Temple's bound for HeH₅⁶⁺ as a piece of the face-centred cubic lattice

Nuclei 1–6, of charges 2, 1, 1, 1, 1, 1, are fixed at (0,0,0), (0,0,2), (0,1,1), (1,0,1), (1,1,2) and (2,2,2), in units of 1/√2. An electron in ℝ³, at distances r₁, …, r₆ from them, has H = −½Δ − 2/r₁ − 1/r₂ − … − 1/r₆ in atomic units. We enclose its ground energy E from a trial function's mean ⟨H⟩ and variance σ².

Bounds are rounded outwards (lower ones down, upper ones up), and gaps come from the printed numbers. Each basis's ⟨H⟩ and Eckart's numerator are rounded up, and ρ and Eckart's denominator down.

The point group Cs makes the sites within {3,4} equivalent. The distances, which the sums use unrounded, are
site | to 1 | to 2 | to 3 | to 4 | to 5 | to 6 | others' charge/distance, summed | ⟨H⟩ in its 1s orbital
1 | 0 | 1.41 | 1 | 1 | 1.73 | 2.45 | 3.69 | −5.57
2 | 1.41 | 0 | 1 | 1 | 1 | 2 | 4.91 | −4.37
3 | 1 | 1 | 0 | 1 | 1 | 1.73 | 5.58 | −4.67
5 | 1.73 | 1 | 1 | 1 | 0 | 1 | 5.15 | −4.47
6 | 2.45 | 2 | 1.73 | 1.73 | 1 | 0 | 3.47 | −3.55

The ground state has no node, so the group leaves it unchanged, and all trial functions below are invariant too. If ρ is at most the next level of that symmetry, then ⟨(H−E)(H−ρ)⟩ ≥ 0, so E ≥ ⟨H⟩ − σ²/(ρ − ⟨H⟩) once ⟨H⟩ < ρ. Birman–Schwinger with N Sturmian shells on each of the 6 sites and a bounded tail certifies these floors under the first three such levels:
N | lowest | second | third | time
2 | −7.20 | −5.95 | −4.88 | 40 ms
4 | −6.44 | −5.04 | −3.97 | 40 ms
6 | −6.37 | −4.91 | −3.92 | 0.2 s
8 | −6.36 | −4.88 | −3.91 | 0.8 s
10 | −6.347 | −4.866 | −3.901 | 3.1 s
So take ρ = −4.87.

As a first trial function u, add up
e^(−0.5r₁²) + 10e^(−4r₁²);
4e^(−4r₂²);
2e^(−0.5rᵢ²) + 7e^(−4rᵢ²) for i = 3,4;
e^(−0.5r₅²) + 4e^(−4r₅²);
e^(−4r₆²).
With T = −½Δ and V = T − H, normalized u has ⟨T⟩ = 1.41, ⟨V⟩ = 7.44, ‖Tu‖² = 7.62, 2⟨Tu,Vu⟩ = 31.16 and ⟨V²⟩ = 64.07. So ⟨H⟩ is in [−6.04, −6.03] and σ² = ‖Hu‖² − ⟨H⟩² ≈ 7.62 − 31.16 + 64.07 − 36.40, from unrounded integrals, is at most 4.13, which gives E ≥ −6.04 − 4.13/1.16 ≥ −9.61.

Now give each site Gaussians with exponents 0.1×2.5ʲ, j = 0–31 for s, 1–10 for p, 1–6 for d and 2–4 for f, and keep their combinations of that symmetry; the interval integrals take 36 s. Temple uses the Ritz vector, and Lehmann's bound is Temple's maximized over the basis, which grows in j or in angular momentum, whichever gives the smaller σ². The split is the percentage of σ² within 0.06 of a site, from 0.06 to 0.6, and beyond 0.6 (uncertified).
basis | size | ⟨H⟩ | σ² ≤ | split | Temple | Lehmann | its gap/(−E)
s, j≤3 | 20 | −6.179 | 3.47 | 36/52/12 | −8.83 | −8.14 | 31%
s, j≤6 | 35 | −6.276 | 2.23 | 70/22/8 | −7.87 | −7.24 | 15%
s, j≤10 | 55 | −6.279 | 0.797 | 43/35/22 | −6.85 | −6.74 | 7.3%
sp, j≤10 | 165 | −6.338 | 0.357 | 94/5/1 | −6.59 | −6.47 | 2.1%
sp, j≤15 | 190 | −6.3387 | 0.0570 | 65/26/9 | −6.378 | −6.366 | 0.43%
sp, j≤20 | 215 | −6.3387 | 0.0249 | 19/60/21 | −6.356 | −6.352 | 0.21%
spd, j≤20 | 317 | −6.33967 | 0.00422 | 85/10/5 | −6.3426 | −6.3423 | 0.041%
spd, j≤25 | 342 | −6.339676 | 0.00105 | 42/39/19 | −6.34040 | −6.34025 | 0.0091%
spdf, j≤25 | 411 | −6.339690 | 0.000445 | 84/10/6 | −6.34000 | −6.33998 | 0.0046%
spdf, j≤31 | 441 | −6.3396900 | 0.000105 | 33/43/24 | −6.339762 | −6.339752 | 0.00098%
In the last row Temple's bound is 0.000105/1.47 ≈ 7.1×10⁻⁵ under ⟨H⟩, and beats the Sturmian floor −6.347.

Raising the top exponent from 954 to 93132 divides σ² by 6.3 and lifts Temple's bound by 0.21, while the unrounded ⟨H⟩ moves by 1×10⁻⁵. A missing cusp costs variance in proportion to (charge × ψ)² at the site. The best ψ has |ψ| = 1.1 at {1}, |ψ| = 0.44 at {2}, |ψ| = 0.68 at {3,4}, |ψ| = 0.41 at {5} and |ψ| = 0.073 at {6}, which, counting every site, predicts shares of 79%, 3%, 15%, 3% and <1%; within 0.06 of the sites, the row sp, j≤10 has 78%, 3%, 15%, 3% and <1%. In the row sp, j≤10, Lehmann's vector cuts Temple's error, measured from −6.3396900, 1.9-fold although only 76% of it is the wanted state; 24% is the last row's second Ritz state, at −4.85.

Leaving out some of the 441 functions moves the two unrounded bounds as follows:
left out | ⟨H⟩ rises by | Lehmann falls by
j>10 | 1.3×10⁻⁵ | 0.11
exponents up to 0.25 | 5.7×10⁻⁷ | 3.8×10⁻⁶
p | 0.0010 | 0.024
d | 0.00052 | 0.0066
f | 1.4×10⁻⁵ | 0.00027
those on {1} | 0.052 | 0.026
those on {2} | 0.0022 | 0.017
those on {3,4} | 0.014 | 0.24
those on {5} | 0.0022 | 0.0055
those on {6} | 9.6×10⁻⁵ | 0.00091

With ρ = −5.95 from N = 2, Temple's last gap would be 0.00027 in place of 7.1×10⁻⁵. Lehmann's method with two levels under ρ = −3.91 gives E ≥ −6.339728. Its floor for the second level of this symmetry, with the second Ritz value, puts that level in [−4.852361, −4.852271], which is [1.48732, 1.48746] above E. By Eckart's inequality, at most (⟨H⟩ − E)/(ρ − E) ≤ 3.8×10⁻⁵/1.46 ≤ 2.7×10⁻⁵ of the last Ritz vector's squared norm lies outside the true state. Altogether −6.339728 ≤ E ≤ −6.33969.